Weighted clusters for the spin-1/2 Heisenberg model on a six-coordinated hexagonal net, J = (1, −0.5, 0.3)

Spins 1/2 sit on an infinite six-coordinated hexagonal net. Its 3D cell has six sites (A1 to A6), and A6(1,0,0) is A6 shifted by (1,0,0) cells. Each cell's 18 bonds form three symmetry classes:
class 1, J₁ = 1: A1–A6(1,0,0), A1–A6(1,0,−1), A2–A5(0,−1,0), A2–A5(0,−1,−1), A3–A4, A3–A4(0,0,1) (making chains)
class 2, J₂ = −0.5: A1–A2, A1–A3(0,0,−1), A2–A3, A4–A5(0,0,−1), A4–A6, A5–A6 (making chains)
class 3, J₃ = 0.3: A1–A2(0,0,−1), A1–A3, A2–A3(0,0,−1), A4–A5, A4–A6(0,0,−1), A5–A6(0,0,1) (making chains)
H = Σ J Sᵢ·Sⱼ counts each bond once, with ħ = 1. Bound the ground-state energy per site, e.

Bounds are rounded outwards (lower ones down, upper ones up). Unless stated otherwise, gaps and percentages come from the printed numbers.

Let c₁, c₂, c₃ be the means of ⟨S·S⟩ over each class. Then e = c₁ − 0.5 c₂ + 0.3 c₃. Adding angular momenta shows −c₂ ≥ −1/4 on a bond, 2c₁ ≥ −1 on a two-arm star (A1, A6(1,0,0), A6(1,0,−1)) and 2c₁ + c₃ ≥ −5/4 on a three-arm star (A1, A3, A6(1,0,0), A6(1,0,−1)). Multiplying by 0.5, 0.2 and 0.3 and summing gives e ≥ −0.7000.

Any state bounds e from above. These repeat a unit along the given cell vectors, perhaps with commuting or disjoint gates on top, so that interval arithmetic can evaluate them on the infinite lattice.
optimized unit | repeated by | e ≤
six unentangled spins | (1,0,0) (0,1,0) (0,0,1) | −0.3 + 10⁻⁶
six spins with 18 commuting gates exp(−iθSᶻSᶻ), one a bond, in local axes | (1,0,0) (0,1,0) (0,0,1) | −0.4325
one 16-site and one 8-site cluster | (1,1,−2) (1,0,1) (0,1,1) | −0.4361
one 16-site and one 8-site cluster joined by three 4-site gates | (1,0,0) (0,1,0) (0,0,4) | −0.4535

For Anderson's cluster bound, spread one cell's total couplings, 6 for c₁, −3 for c₂ and 1.8 for c₃, over the matching terms in a cluster, to make an operator W. Averaged over its symmetry copies, ⟨W⟩ = 6e in the ground state, so e ≥ λ/6 for its lowest eigenvalue λ. The weights can be tuned, and other terms added with weights that cancel over equivalent places, since neither changes that average. These are five of 46 clusters tried with tuned weights, each the best trade-off of bound and simplicity in its size range, except V, picked as a weaker contrast:
I, A1 with two of its six neighbours and two further sites: A1, A6(1,0,0), A6(1,0,−1), A4(1,0,0), A5(1,0,−1)
II, a class-1 bond with six of its ten neighbours: A1, A6(1,0,0), A1(0,0,1), A6(1,0,−1), A2, A4(1,0,0), A3, A5(1,0,−1)
III, A1 with its six neighbours and four further sites: A1, A2, A3(0,0,−1), A3, A2(0,0,−1), A6(1,0,0), A6(1,0,−1), A1(0,0,1), A1(0,0,−1), A4(1,0,0), A5(1,0,−1)
IV, a class-2 bond with its eight neighbours and three further sites: A1, A2, A3, A3(0,0,−1), A4, A1(0,0,1), A2(0,0,−1), A6(1,0,0), A5(0,−1,−1), A5(0,−1,0), A6(1,0,−1), A1(0,0,−1), A2(0,0,1)
V, A1 with its six neighbours and six further sites: A1, A2, A3(0,0,−1), A3, A2(0,0,−1), A6(1,0,0), A6(1,0,−1), A1(0,0,1), A1(0,0,−1), A4(1,0,0), A5(1,0,−1), A4(0,0,1), A5(0,−1,−2)

The table has certified lower bounds on e, with the number of free weights in brackets. The gap is from a row's best bound to the best trial state's energy, relative to that energy's magnitude, 0.4535.
cluster | sites | bonds by class | equal weights | tuned weights | added pair terms | added four-site terms | gap | seconds
I | 5 | 2+3+2 | −0.5698 | −0.5379 (1) | none free | none free | 19% | <0.1
II | 8 | 3+6+4 | −0.5908 | −0.5230 (4) | −0.5230 (5) | −0.5230 (11) | 15% | 0.2
III | 11 | 4+9+7 | −0.5570 | −0.4964 (8) | −0.4937 (16) | −0.4891 (130) | 7.9% | 10
IV | 13 | 10+7+6 | −0.5193 | −0.4948 (9) | −0.4901 (26) | not run | 8.1% | 2
V | 13 | 6+9+7 | −0.6337 | −0.4964 (9) | −0.4932 (21) | not run | 8.8% | 4
On III, tuned weights close 59% of the gap from −0.5570, added pair terms 2.6% and added four-site terms 4.4%.

Number the sites of IV from 1 to 13. Each row's terms share its weight evenly.
for | terms | equal weight | mean in a ground state of that W | tuned weight
c₁ | 1–8, 2–9 | 1.2 | −0.255 | 1.98
c₁ | 1–11, 2–10 | 1.2 | −0.480 | 1.99
c₁ | 3–5, 4–5 | 1.2 | −0.474 | 0.08
c₁ | 6–8, 7–9 | 1.2 | −0.647 | 0.97
c₁ | 10–13, 11–12 | 1.2 | −0.434 | 0.98
c₂ | 1–2 | −3/7 | 0.092 | −1.16
c₂ | 1–4, 2–3 | −6/7 | −0.072 | −1.09
c₂ | 3–6, 4–7 | −6/7 | 0.0001 | −0.39
c₂ | 6–13, 7–12 | −6/7 | 0.083 | −0.36
c₃ | 1–3, 2–4 | 0.6 | −0.225 | 0.56
c₃ | 1–7, 2–6 | 0.6 | 0.008 | 0.89
c₃ | 3–13, 4–12 | 0.6 | −0.315 | 0.35
Equal weights let c₁ be −0.647 on 6–8 but −0.255 on the equivalent 1–8. Tuning gives these two terms the weights 0.49 and 0.99, and both means become −0.450 in a mixture of the tuned W's lowest states. For total Sᶻ = 1/2, 3/2, 5/2, 7/2, 9/2, W's lowest levels are −2.9691, −2.9684, −2.9111, −2.4277, −1.9664, and no other sector goes below the least of them. With these rounded weights, interval Cholesky factorization proves W ≥ −2.9692, so e ≥ −0.4949. The table's −0.4948 comes from a separate certificate, with the weights tuned to seven decimals.

That optimum still tells apart operators that the lattice makes equivalent. Added terms equalize the sets (a), (b) and (c) in turn, each the best of up to four tried, using eight of the 17 further free weights.
set | added terms | mean just before its turn | weight
(a) | S·S on 1–6, 2–7 | 0.190 | −0.78
(a) | S·S on 1–12, 2–13 | 0.187 | −0.75
(a) | S·S on 3–4 | 0.186 | −0.07
(a) | S·S on 8–11, 9–10 | 0.204 | 1.6
(b) | S·S on 1–13, 2–12 | 0.100 | −0.17
(b) | S·S on 3–7, 4–6 | 0.157 | 0.17
(c) | S·S on 1–5, 2–5 | −0.059 | 0
(c) | S·S on 1–9, 2–8 | −0.057 | −0.06
(c) | S·S on 3–8, 4–9 | −0.043 | 0.1
(c) | S·S on 3–10, 4–11 | −0.077 | −0.16
(c) | S·S on 6–10, 7–11 | −0.044 | 0.12
The twelve earlier weights are now 2.53, 2.48, 0, 0.53, 0.46, −1.16, −1.36, −0.32, −0.16, 0.68, 0.87, 0.25. With this rounding, W ≥ −2.9433, so e ≥ −0.4906, a gain of 0.0043. With unrounded weights, the three steps bring 66.3%, 22.3% and 11.4% of the gain. The table's −0.4901 comes from a separate certificate, with all 26 free weights tuned to seven decimals.

The best lower bound is the table's entry for III with added four-site terms, whose certificate isn't printed. So −0.4891 ≤ e ≤ −0.4535, which is 0.1535 to 0.1891 below the unentangled state's −0.3. Diagonalizing 18 sites with periods (1,0,0) (0,1,0) (0,0,3) gives an uncertified −0.4825.
uncertified mean | optimum of cluster III | best trial state | difference × coefficient in e
c₁ | −0.4503 | −0.4331 | 0.0172
c₂ | 0.1084 | 0.0968 | 0.0058
c₃ | 0.0516 | 0.0932 | 0.0125
The last column adds up to 0.0355, which differs from cluster III's gap of 0.0356 owing to rounding.

Retuning cluster IV, without added terms, at other values of J₃ gives these bounds, beside its uncertified means:
J₃ | e ≥ | c₁ | c₂ | c₃
−0.3 | −0.5837 | −0.42 | 0.21 | 0.21
−0.1 | −0.5445 | −0.43 | 0.20 | 0.18
0.1 | −0.5124 | −0.44 | 0.17 | 0.13
0.5 | −0.5263 | −0.40 | −0.01 | −0.25
0.7 | −0.5855 | −0.36 | −0.01 | −0.34
1.1 | −0.7379 | −0.29 | −0.01 | −0.41
Used as a trial state at another J₃, the original ground state has energy e + (c₃)(J₃ − 0.3), which can't be below that row's bound. Since e ≤ −0.4535, J₃ = 0.7 gives c₃ ≥ (−0.5855 + 0.4535)/0.4 ≥ −0.330 and J₃ = −0.3 gives c₃ ≤ (−0.5837 + 0.4535)/(−0.6) ≤ 0.217.